Ising model on the simple cubic lattice, with J₁, J₂, J₃, J₄, J₅ and h

The infinite simple cubic lattice consists of the integer points (x, y, z), with metric R² = x² + y² + z². Each site has a spin σ = ±1, and H = Σ J σᵢσⱼ − Σ h σᵢ, counting each pair once, with couplings labelled by symmetry class.

class | R² | example | pairs per site
1 | 1 | (0,0,0) to (1,0,0) | 3
2 | 2 | (0,0,0) to (1,1,0) | 6
3 | 3 | (0,0,0) to (1,1,1) | 4
4 | 4 | (0,0,0) to (2,0,0) | 3
5 | 5 | (0,0,0) to (2,1,0) | 12

Bound the ground-state energy per site, E₀, for (J₁, J₂, J₃, J₄, J₅, h) = (5, 3, 3, 1, 4, 148) and (4, 2, −2, 1, −1, 1).

With spatial averages M = ⟨σ⟩ and C = ⟨σᵢσⱼ⟩, the energy per site is E = 3J₁C₁ + 6J₂C₂ + 4J₃C₃ + 3J₄C₄ + 12J₅C₅ − hM. An inequality that holds in every state of a small cluster can be averaged over all the cluster's symmetry images. That makes it a linear constraint on these moments in any configuration, periodic or not. Below, a, b, c, … are the values on a cluster's sites, in order, and brackets give the classes of their pairs. Each step adds a constraint that the last optimum violates, and minimizes E again. The steps were picked from a wider search, with the final certificate known.

For (5, 3, 3, 1, 4, 148), E = −148M + 15C₁ + 18C₂ + 12C₃ + 3C₄ + 48C₅. Term by term, E ≥ −244 at the moments (M, C₁, C₂, C₃, C₄, C₅) = (1, −1, −1, −1, −1, −1).
On the pair a (0,0,0), b (2,1,0) [in class 5], L₁ = ⟨(1−a)(1−b)⟩ = 1 − 2M + C₅ ≥ 0. It was −2 at the last optimum; now linear programming gives E ≥ −148 at (1, −1, −1, −1, −1, 1).
On (0,0,0), (1,1,0) [in class 2], L₂ = ⟨(1−a)(1−b)⟩ = 1 − 2M + C₂ ≥ 0. It was −2; now E ≥ −112 at (1, −1, 1, −1, −1, 1).
On (0,0,0), (1,1,1) [in class 3], L₃ = ⟨(1−a)(1−b)⟩ = 1 − 2M + C₃ ≥ 0. It was −2; now E ≥ −96 at (0, −1, −1, −1, −1, −1).
On the right triangle a (0,0,0), b (1,0,0), c (0,1,0) [ab, ac in class 1; bc in 2], ⟨(a+b+c)²⟩ = 3 + 4C₁ + 2C₂ ≥ 1, as the sum is odd, so L₄ = 1 + 2C₁ + C₂ ≥ 0. It was −2; now E ≥ −88 at (1, −1, 1, 1, −1, 1).
On (0,0,0), (2,0,0) [in class 4], L₅ = ⟨(1−a)(1−b)⟩ = 1 − 2M + C₄ ≥ 0. It was −2; now E ≥ −82 at (1, −1, 1, 1, 1, 1).
On (0,0,0), (1,0,0) [in class 1], L₆ = ⟨(1−a)(1−b)⟩ = 1 − 2M + C₁ ≥ 0. It was −2; now E ≥ −244/3 at (1/3, −1/3, −1/3, −1/3, −1/3, −1/3).
On a (0,0,−1), b (0,−1,0), c (−1,0,0), d (1,1,0), e (1,0,1), f (0,1,1) [ab, ac, bc, de, df, ef in 2; ad, be, cf in 3; ae, af, bd, bf, cd, ce in 5], ⟨(a+b+c+d+e+f−3)²⟩ = 15 − 36M + 12C₂ + 6C₃ + 12C₅ ≥ 1, so L₇ = 7 − 18M + 6C₂ + 3C₃ + 6C₅ ≥ 0. It was −4; now E ≥ −212/3 at (1/6, −2/3, 1/3, −2/3, −2/3, −2/3).
On the cube a (0,0,0), b (1,0,0), c (0,1,0), d (1,1,0), e (0,0,1), f (1,0,1), g (0,1,1), k (1,1,1), add these lines, whose means follow the arrows:
  −3(a + b + c + d + e + f + g + k) → −24M
  ab + ac + ae + bd + bf + cd + cg + dk + ef + eg + fk + gk → 12C₁
  ad + af + ag + bc + be + bk + ce + ck + df + dg + ek + fg → 12C₂
  ak + bg + cf + de → 4C₃
Over 2⁸ states the least sum is −8, so L₈ = 2 − 6M + 3C₁ + 3C₂ + C₃ ≥ 0. It was −2/3; now E ≥ −68 at (1/2, 0, 1/3, 0, 0, 0).
On a (0,0,−1), b (1,0,−1), c (0,−1,0), d (1,−1,0), e (0,0,0), f (1,0,0), g (0,1,0), k (1,1,0), l (0,0,1), m (1,0,1), add:
  −5(a + b + c + d + e + f + g + k + l + m) → −50M
  ab + ae + bf + cd + ce + df + ef + eg + el + fk + fm + gk + lm → 13C₁
  ac + af + ag + bd + be + bk + cf + cl + de + dm + ek + em + fg + fl + gl + km → 16C₂
  ad + ak + bc + bg + cm + dl + gm + kl → 8C₃
  al + bm + cg + dk → 4C₄
  am + bl + ck + dg → 4C₅
Over 2¹⁰ states the least sum is −17, so L₉ = 17 − 50M + 13C₁ + 16C₂ + 8C₃ + 4C₄ + 4C₅ ≥ 0. It was −8/3; now E ≥ −66 at (1/2, 0, 1/3, 0, 2/3, 0).
The certificate is E + 66 = 42L₁ + (7/2)L₃ + (9/4)L₆ + (1/2)L₇ + L₈ + (3/4)L₉, in which no term is negative. From above, a search of periodic cells suggests σ = −1 only at (0,0,0), (0,1,1), with periods (2,0,0), (0,2,0), (1,1,2) (8-site cell). Per cell 12 of 24, 16 of 48, 16 of 32, 4 of 24 and 48 of 96 pairs are antiparallel, which matches the optimum, so E₀ = −66.
Relative to the ordering energy (a uniformly random configuration’s energy minus this one’s), 66, the gap went 270%, 124%, 70%, 45%, 33%, 24%, 23%, 7.1%, 3.0%, 0, and dropping one constraint reopens it to 49% (L₁), 5.6% (L₃), 0.35% (L₆), 0.38% (L₇), 1.0% (L₈) or 3.0% (L₉). As C₅ = 4L₁ + (1/2)L₃ − 3L₆ − (1/2)L₇ + L₈, any configuration within ε of E₀ has −(4/3)ε ≤ C₅ ≤ ε.

For (4, 2, −2, 1, −1, 1), E = −M + 12C₁ + 12C₂ − 8C₃ + 3C₄ − 12C₅. With L₁ to L₉, E ≥ −35 at (0, 0, −1, 1, −1, 1).
On a (0,−1,0), b (−1,0,0), c (0,0,0), d (1,0,0), e (0,1,0), f (0,0,1) [ac, bc, cd, ce, cf in 1; ab, ad, af, be, bf, de, df, ef in 2; ae, bd in 4], ⟨(a+b+2c+d+e+f)²⟩ = 9 + 20C₁ + 16C₂ + 4C₄ ≥ 1, so L₁₀ = 2 + 5C₁ + 4C₂ + C₄ ≥ 0. It was −3; now E ≥ −139/5 at (0, 3/5, −1, 1, −1, 1).
On a (0,0,−1), b (0,−1,0), c (−1,0,0), d (0,0,0), e (1,1,0), f (1,0,1), g (0,1,1), add:
  ad + bd + cd → 3C₁
  ab + ac + bc + ef + eg + fg − (de + df + dg) → 3C₂
  −(ae + bf + cg) → −3C₃
  −(af + ag + be + bg + ce + cf) → −6C₅
Over 2⁷ states the least sum is −3, so L₁₁ = 1 + C₁ + C₂ − C₃ − 2C₅ ≥ 0. It was −12/5; now E ≥ −67/5 at (0, 3/5, −1, 1, −1, −1/5).
On the centred octahedron a (0,0,−1), b (0,−1,0), c (−1,0,0), d (0,0,0), e (1,0,0), f (0,1,0), g (0,0,1), add:
  ad + bd + cd + de + df + dg → 6C₁
  ab + ac + ae + af + bc + be + bg + cf + cg + ef + eg + fg → 12C₂
  ag + bf + ce → 3C₄
Over 2⁷ states the least sum is −3, so L₁₂ = 1 + 2C₁ + 4C₂ + C₄ ≥ 0. It was −14/5; now E ≥ −12 at (0, −1/3, 1/6, 1, −1, −1/12).
On a (0,0,−1), b (1,0,−1), c (0,−1,0), d (1,−1,0), e (0,0,0), f (1,0,0), g (2,0,0), k (0,1,0), l (1,1,0), m (0,0,1), o (1,0,1), add:
  ae + bf + ce + df + ek + em + fg + fl + fo − (ab + cd + ef + kl + mo) → 4C₁
  ac + ak + bd + bg + bl + cm + dg + do + gl + go + km + lo − (af + be + cf + de + el + eo + fk + fm) → 4C₂
  −(ad + al + bc + bk + co + dm + ko + lm) → −8C₃
  am + bo + ck + dl − eg → 3C₄
  −(ag + ao + bm + cg + cl + dk + gk + gm) → −8C₅
Over 2¹¹ states the least sum is −5, so L₁₃ = 5 + 4C₁ + 4C₂ − 8C₃ + 3C₄ − 8C₅ ≥ 0. It was −6; now E ≥ −55/6 at (1/6, −1/3, −1/3, 1, 1, −1/3).
On the sites of L₁₂, add:
  −(a + b + c + e + f + g) − 2d → −8M
  2(ad + bd + cd + de + df + dg) → 12C₁
  ab + ac + ae + af + bc + be + bg + cf + cg + ef + eg + fg → 12C₂
  ag + bf + ce → 3C₄
Over 2⁷ states the least sum is −5, so L₁₄ = 5 − 8M + 12C₁ + 12C₂ + 3C₄ ≥ 0. It was −4/3; now E ≥ −9 at (0, −1/3, −1/3, 1, 1, −1/3).
The certificate is E + 9 = (3/4)L₁₀ + 4L₁₁ + (3/8)L₁₂ + (1/2)L₁₃ + (1/8)L₁₄. Take σ = −1 only where y + z ≡ 0 mod 2 (2-site cell). Per cell 4 of 6, 8 of 12, 0 of 8, 0 of 6 and 16 of 24 pairs are antiparallel, which matches the optimum, so E₀ = −9.
Relative to the ordering energy, 9, the gap went 289%, 209%, 49%, 33%, 1.9%, 0, and dropping one constraint reopens it to 8.3% (L₁₀), 59% (L₁₁), 12% (L₁₂), 33% (L₁₃) or 1.9% (L₁₄). The simpler choice of σ = +1 everywhere has moments (1, 1, 1, 1, 1, 1), so the certificate's nonzero terms are L₁₀ = 12, L₁₂ = 8 and L₁₄ = 24, and it lies (3/4)·12 + (3/8)·8 + (1/8)·24 = 15 above the lower bound.

The searches whose results were kept took 2 s.